30 strictly correlated dipoles in a Gaussian dot

In the continuous plane, 30 dipoles have a density ρ ∝ exp(−r²). Pairs at distance d repel with w = 1/d³. V is the least mean repulsion of any plan, a joint distribution of the 30 positions with density ρ.

Bounds on V are rounded outwards (lower ones down, upper ones up), and percentages come from the printed numbers unless stated otherwise.

A first bound uses only ∫r²ρ = 30·1 = 30. As Σ_{i<j} d² = 30Σ|r_i|² − |Σr_i|², the mean d² of the 435 pairs is at most (2/29)·30 ≈ 2.07, and since w is falling and convex in d², V is at least 435 times w at that d²: V ≥ 146.

Upper bounds. The mean number N(r) within r is 1, 2, … at r = 0.184, 0.263, 0.325, 0.378, 0.427, 0.472, 0.515, 0.557, 0.597, 0.637, 0.676, 0.715, 0.754, 0.793, 0.833, 0.873, 0.914, 0.957, 1.00, 1.05, 1.10, 1.15, 1.21, 1.27, 1.34, 1.42, 1.52, 1.65, 1.84. Cut ρ into 3000 thin annuli of equal weight, deal them into 100 equally likely configurations, optimize each one's angles and rotate it at random. Placing dipoles at N(r) = t, 1 + t, 2 + t, … for 0 < t < 1 gives V ≤ 1096.3, the zigzag t, 2 − t, 2 + t, 4 − t, 4 + t, … gives 1086.4, and annealing the deal gives 1071.7 (27 s).

Lower bounds. Suppose w ≥ g = u(r) + u(r′) + Σ_{l≤L} K_l(r, r′) cos lθ at all radii and mutual angles θ, where each kernel K_l is positive semidefinite. Summed over all pairs and self-pairs, its term is a sum of squared multipole moments, which average at least those of ρ (zero for l > 0). So V ≥ 29∫ρu + ½∬ρρK₀ − ½Σ∫ρK_l(r, r). A semidefinite program finds g in 22 radial splines, and interval arithmetic checks it everywhere, lowering it slightly where needed. Gaps to the best plan are relative to its repulsion:
L | unknowns | V ≥ | gap | time | g at r = r′ = 0.83
0 | 253 | 243.0 | 77% | 6 s | 0.219
1 | 506 | 491.2 | 54% | 12 s | 0.618 + 0.850 cos θ
2 | 759 | 687.2 | 36% | 14 s | 1.221 + 2.059 cos θ + 1.056 cos 2θ
3 | 1012 | 830.8 | 22% | 17 s | 1.969 + 3.407 cos θ + 2.198 cos 2θ + 1.018 cos 3θ
4 | 1265 | 927.2 | 13% | 19 s | 2.849 + 5.055 cos θ + 3.644 cos 2θ + 2.192 cos 3θ + 0.974 cos 4θ
6 | 1771 | 1027.4 | 4.1% | 26 s | 4.487 + 7.922 cos θ + 6.146 cos 2θ + 4.280 cos 3θ + 2.676 cos 4θ + 1.450 cos 5θ + 0.561 cos 6θ
8 | 2277 | 1057.0 | 1.4% | 49 s | 5.761 + 10.206 cos θ + 8.149 cos 2θ + 6.053 cos 3θ + 4.157 cos 4θ + 2.618 cos 5θ + 1.477 cos 6θ + 0.686 cos 7θ + 0.237 cos 8θ
12 | 3289 | 1061.5 | 0.95% | 120 s | 6.262 + 11.093 cos θ + 8.960 cos 2θ + 6.759 cos 3θ + 4.779 cos 4θ + 3.150 cos 5θ + 1.911 cos 6θ + 1.042 cos 7θ + 0.491 cos 8θ + 0.185 cos 9θ + 0.046 cos 10θ + 0.006 cos 11θ + 0.002 cos 12θ

So 1061.5 ≤ V ≤ 1071.7. What follows is uncertified. In the best plan, multipole fluctuations account for 4% of the unrounded gap (l = 1), 3% (l = 2), 3% (l = 3), 3% (l = 4), 3% (l = 5) and 3% (l = 6). The rest is any other l, w − g on the plan's pairs, and discretization.

The bound's derivative approximates the Kantorovich potential v = δV/δρ; a trap −v would balance the repulsion. The last three columns are averages over the best plan, for a dipole at r and for the count within r:
r | N(r) | ρ | v − v(2.2) | outward force | distance to nearest neighbour | count's variance
0.082 | 0.20 | 9.5 | 224 | 66 | 0.35 | 0.2
0.14 | 0.58 | 9.4 | 219 | 113 | 0.35 | 0.2
0.37 | 3.84 | 8.3 | 184 | 206 | 0.36 | 0.3
0.52 | 7.11 | 7.3 | 150 | 229 | 0.36 | 0.4
0.64 | 10.08 | 6.3 | 123 | 229 | 0.38 | 0.8
0.77 | 13.42 | 5.3 | 94.1 | 208 | 0.40 | 0.7
0.9 | 16.65 | 4.2 | 69.5 | 175 | 0.43 | 0.5
1 | 18.96 | 3.5 | 53.7 | 145 | 0.46 | 0.8
1.2 | 22.89 | 2.3 | 30.7 | 89 | 0.53 | 0.7
1.4 | 25.77 | 1.3 | 16.8 | 52 | 0.63 | 0.7
2 | 29.45 | 0.17 | 1.66 | 11 | 1.0 | 0.4
2.2 | 29.76 | 0.076 | 0 | 6.7 | 1.2 | 0.2

How closely the rounded series for g follow w at r = r′ = 0.83 (rounded and not yet lowered, they can slightly exceed it):
θ | w | L = 1 | L = 2 | L = 4 | L = 12
15° | 98.307 | 1.439 | 4.124 | 12.925 | 32.027
30° | 12.609 | 1.354 | 3.532 | 8.562 | 12.203
45° | 3.901 | 1.219 | 2.677 | 3.899 | 3.673
60° | 1.749 | 1.043 | 1.723 | 0.876 | 1.739
75° | 0.969 | 0.838 | 0.839 | −0.061 | 0.941
90° | 0.618 | 0.618 | 0.165 | 0.179 | 0.617
105° | 0.438 | 0.398 | −0.226 | 0.422 | 0.427
120° | 0.337 | 0.193 | −0.337 | 0.205 | 0.336
150° | 0.243 | −0.118 | −0.034 | −0.194 | 0.239
180° | 0.219 | −0.232 | 0.218 | 0.220 | 0.216

Each program's dual is a relaxed pair distribution. In any plan 30 + 2⟨Σ_{i<j} cos lθ⟩ is a mean square, but these distributions need to keep it nonnegative only for l ≤ L:
l | L = 1 | L = 2 | L = 4 | L = 12 | plan
1 | 0.6 | 0.2 | 0.7 | 0.2 | 0.5
2 | −830 | 2.2 | 0.6 | 0.6 | 1.7
3 | 114 | −805 | 1.5 | 4 | 1.9
4 | 870 | 139 | 7 | 1.7 | 1.4
5 | −107 | 80 | −704 | 2.8 | 4
6 | −776 | 799 | 181 | 18 | 13